Two qubits with XX coupling, and one mode with anisotropic coupling

With Pauli matrices X, Y, Z and an untruncated oscillator a, in units of a's quantum,
H = 1.5Z₁ + 3Z₂ + 0.5X₁X₂ + a†a + [(0.8(X₁ + X₂) + 0.4i(Y₁ + Y₂))a† + h.c.].
Bound the ground energy E from below, by sums of squares and by constraints on the ground state's moments.

Bounds are rounded outwards (lower ones down, upper ones up). Gaps and percentages come from the printed numbers, unless stated otherwise.

H is real and commutes with Z₁Z₂(−1)^(a†a). A Ritz state with up to 12 quanta gives E ≤ −5.06490446, which is S ≈ 0.537 below the uncoupled level at −4.528. Dropping the square A†A with A = 0.8(X₁ + X₂) + 0.4i(Y₁ + Y₂) + a leaves −1.6 + 2.14Z₁ + 3.64Z₂ − 0.78X₁X₂ − 0.32Y₁Y₂, so E ≥ −7.3983, a gap of 4.3 S.

Any other squares A†A may be dropped too, if what remains acts on the qubits alone. Letting A combine a, a† and qubit operators of the same symmetry gives −5.1317, closing 97% of that gap. Further terms in A, the best pair first, with the runners-up in brackets:
Z₁a and Z₁a†: −5.0706, 99.8% closed (in their place, the pair with X₁X₂a would reach about −5.0716 and that with Z₁Z₂a −5.0760).

Pruned and rounded, such a certificate is H = R + Σ Qᵢⱼvᵢ†vⱼ, with Q positive semidefinite and given by its lower triangle:
v = (X₁, iY₁, X₂, iY₂, a, a†),
Q = [0.8; −0.57, 0.48; 0.57, −0.36, 1.04; −0.47, 0.32, −0.93, 0.87; 0.28, −0.04, 0.23, −0.13, 0.49; 0.52, −0.44, 0.57, −0.53, 0, 0.51].
Expanding reproduces H's terms with oscillators, here up to adjoints:
X₁a: 0.28 + 0.52 = 0.8
iY₁a: 0.04 − 0.44 = −0.4
X₂a: 0.23 + 0.57 = 0.8
iY₂a: 0.13 − 0.53 = −0.4
a†a: 0.49 + 0.51 = 1
What remains is R = −3.7 + 0.36Z₁ + 1.14Z₂ − 0.64(X₁X₂ + Y₁Y₂), whose lowest eigenvalue gives E ≥ −5.2. This short version closes 94% of the first gap.

Allowing every A that is linear in the oscillator is the same as minimizing ⟨H⟩ over moments of degree 2 with all ⟨A†A⟩ ≥ 0, and gives −5.06509. An eigenstate also has ⟨[H, O]⟩ = 0, which that optimum violates. Of the most violated cases, these four gain most, with shares from unrounded bounds:
[H, Z₁X₂a] = −0.8Z₁ − 0.4(X₁X₂ − Z₁Z₂) − 0.8iY₁X₂ − iY₁a − Z₁X₂a + 6iZ₁Y₂a + 0.8(X₁X₂a² − X₁X₂a†a − Z₁Z₂a² + Z₁Z₂a†a) − 1.6i(Y₁X₂a² + Y₁X₂a†a) has the mean 0.0067. Imposed alone, it closes 3.8% of what is left.
[H, X₁Z₂a] = −0.8Z₂ − 0.4(X₁X₂ − Z₁Z₂) − 0.8iX₁Y₂ − iY₂a − X₁Z₂a + 3iY₁Z₂a + 0.8(X₁X₂a² − X₁X₂a†a − Z₁Z₂a² + Z₁Z₂a†a) − 1.6i(X₁Y₂a² + X₁Y₂a†a) has the mean −0.0044. Imposed alone, it closes 2.7% of what is left.
[H, X₂a] = −0.8 + 0.4Z₂ − 0.8X₁X₂ − 0.4iY₁X₂ − X₂a + 6iY₂a − 0.8(Z₂a² − Z₂a†a) has the mean 0.0051. Imposed alone, it closes 2.7% of what is left.
[H, iY₂a] = 0.4 − 0.8Z₂ − 0.8iX₁Y₂ + 0.4Y₁Y₂ + 6X₂a − iY₂a − X₁Z₂a − 1.6(Z₂a² + Z₂a†a) has the mean 0.0067. Imposed alone, it closes 1.7% of what is left.
A ground state has ⟨O†[H, O]⟩ ≥ 0 as well, since O cannot lower its energy. One case limits the fourth moment:
O = a²: ⟨1.6(X₁a†²a + X₂a†²a) + 0.8i(Y₁a†²a + Y₂a†²a) + 2a†²a²⟩ ≤ 0.

In the table O runs over the products whose commutator fits the degree, and ⟨Oᵢ†[H, Oⱼ]⟩ is a positive matrix.
constraints | moments | lower bound | gap/S | time
degree 2: squares | 27 | −5.06509 | 3.5e-4 | 20 ms
and [H, O] | 27 | −5.0649078 | 6.2e-6 | 20 ms
and O†[H, O] | 27 | −5.0649078 | 6.2e-6 | 40 ms
degree 4: squares alone | 65 | −5.06509 | 3.5e-4 | 50 ms
and O†[H, O] for O = a² | 65 | −5.064921 | 3.1e-5 | 40 ms
and [H, O] | 65 | −5.06490528 | 1.5e-6 | 40 ms
and O†[H, O] | 65 | −5.06490449* | 5.6e-8 | 0.1 s
*Proved, but the solver was too inaccurate to tell whether these constraints give more.
Squares of degree 4 alone gain nothing, as their quartic terms cannot cancel. The solver's residuals are bounded with the ground state's ‖aᵏψ‖ ≤ 2.4ᵏ, which follows from taking those powers for O. Maximizing ⟨H⟩ under the last row's constraints gives E ≤ −5.0649044 with no trial state.

With ⟨H⟩ held below the Ritz bound, the sixth row encloses these moments of the equal mixture of ground states:
moment | first row's optimum (uncertified) | proved
⟨Z₁⟩ | −0.835 | [−0.8348, −0.8347]
⟨Z₂⟩ | −0.937 | [−0.9371, −0.9370]
⟨X₁X₂⟩ | 0.057 | [0.0563, 0.0564]
⟨X₁a⟩ | −0.360 | [−0.3603, −0.3602]
⟨iY₁a⟩ | 0.215 | [0.2145, 0.2146]
⟨X₂a⟩ | −0.229 | [−0.2271, −0.2270]
⟨iY₂a⟩ | 0.143 | [0.1432, 0.1433]
⟨a²⟩ | 0.328 | [0.3266, 0.3268]
⟨a†a⟩ | 0.197 | [0.1959, 0.1961]